Frustrating spins 1/2 on a butterfly with four outer sites

All 8 sites have spin s = 1/2. H = Σ J Sᵢ·Sⱼ over 13 bonds:
J = 2 on 1–3, 1–4, 1–5, 1–6, 2–3, 2–4, 2–7, 2–8
J = −1 on 3–5, 3–7, 4–6, 4–8
J = x on 1–2
As x rises from 0, bound the first point x* at which the ground state's total spin changes.

Bounds are rounded outwards (lower ones down, upper ones up), and the intercepts and slopes of the states' lines are rounded up. Percentages come from the printed bounds.

Write H = A + xB. For x ≤ 0, Lieb–Mattis applies to the sublattices {1,2} and {3…8}, of spins 2×1/2 = 1 and 6×1/2 = 3, so S = 2. Let E be the lowest energy with S = 2, and F that of the other 4 sectors. Certified diagonalization (<0.1 s) gives, at x = 0:
S | multiplets | energy ≥ | slope ⟨B⟩ ≤
0 | 14 | −4.597 | 0.166
1 | 28 | −5.803 | 0.131
2 | 20 | −6.857 | 0.186
3 | 7 | −2.501 | 0.251
4 | 1 | 2.999 | 0.251

Split B into solvable pieces:
  S₁·S₂ ≥ −(1/2)×(1/2 + 1) = −0.75
So B ≥ −0.75. By Weyl, F ≥ −5.803 − 0.75x while E's state at x = 0 gives E ≤ −6.856 + 0.186x, so x* ≥ 1.053/0.936 ≥ 1.12.

E and F are concave, so they lie above their chords and below their states' lines ⟨A⟩ + x⟨B⟩. The spin holds while one of E's lines is under F's chords, and has changed once one of F's lines is under E's chords. A coarse scan first finds the spin changed at x = 10, so start there.
x = 10: E ≥ −8.787 with line −2.41 − 0.637x, and F ≥ −8.877 (S = 0) with line −1.958 − 0.691x.
  −6.856 + 0.186x minus F's chord is −1.053 at 0 and 3.881 at 10, so x* ≥ 10×1.053/4.934 ≥ 2.13.
  −1.958 − 0.691x minus E's chord is 4.899 at 0 and −0.081 at 10, so x* ≤ 10×4.899/4.98 ≤ 9.84.
x = 6: E ≥ −6.736 with line −4.902 − 0.305x, and F ≥ −6.432 (S = 1) with line −3.742 − 0.448x.
  −6.856 + 0.186x minus F's chord is −1.053 at 0 and 0.692 at 6, so x* ≥ 6×1.053/1.745 ≥ 3.62.
  −1.958 − 0.691x minus E's chord is 0.632 at 6 and −0.081 at 10, so x* ≤ 6 + 4×0.632/0.713 ≤ 9.55.
x = 5: E ≥ −6.506 with line −5.725 − 0.155x, and F ≥ −6.044 (S = 1) with line −4.424 − 0.323x.
  [0, 5] is safe: at worst, where two of E's lines meet at 1.131/0.341, −6.239 < −5.963.
  [5, 6] is safe: at worst, at 6, −6.732 < −6.432.
  −4.902 − 0.305x minus F's chord is −0.3 at 6 and 0.925 at 10, so x* ≥ 6 + 4×0.3/1.225 ≥ 6.97.
x = 8: E ≥ −7.6 with line −3.327 − 0.534x, and F ≥ −7.531 (S = 0) with line −2.335 − 0.649x.
  [6, 8] is safe: at worst, at 8, −7.599 < −7.531.
  −3.327 − 0.534x minus F's chord is −0.068 at 8 and 0.21 at 10, so x* ≥ 8 + 2×0.068/0.278 ≥ 8.48.
  −1.958 − 0.691x minus E's chord is 0.114 at 8 and −0.081 at 10, so x* ≤ 8 + 2×0.114/0.195 ≤ 9.17.
x = 9: E ≥ −8.1674 with line −2.7951 − 0.5969x, and F ≥ −8.1932 (S = 0) with line −2.1265 − 0.674x.
  −2.7951 − 0.5969x minus F's chord is −0.0393 at 8 and 0.026 at 9, so x* ≥ 8 + 1×0.0393/0.0653 ≥ 8.60.
  −2.1265 − 0.674x minus E's chord is 0.0815 at 8 and −0.0251 at 9, so x* ≤ 8 + 1×0.0815/0.1066 ≤ 8.77.
x = 8.7: E ≥ −7.9907 with line −2.9371 − 0.5808x, and F ≥ −7.992 (S = 0) with line −2.1846 − 0.6675x.
  −2.9371 − 0.5808x minus F's chord is −0.0525 at 8 and 0.00194 at 8.7, so x* ≥ 8 + 0.7×0.0525/0.05444 ≥ 8.675.
  −2.1846 − 0.6675x minus E's chord is 0.0754 at 8 and −0.00115 at 8.7, so x* ≤ 8 + 0.7×0.0754/0.07655 ≤ 8.690.

So 8.675 ≤ x* ≤ 8.690. The width is 0.17% of the lower end, and Weyl's bound reached 13% of that end. To first order in x, S = 1 would cross at (−5.803 + 6.857)/(0.186 − 0.131) ≈ 19.2. Classical spins start to cant near 2.67. Further diagonalization finds a ground state with S = 0 at x = 8.71 and 10.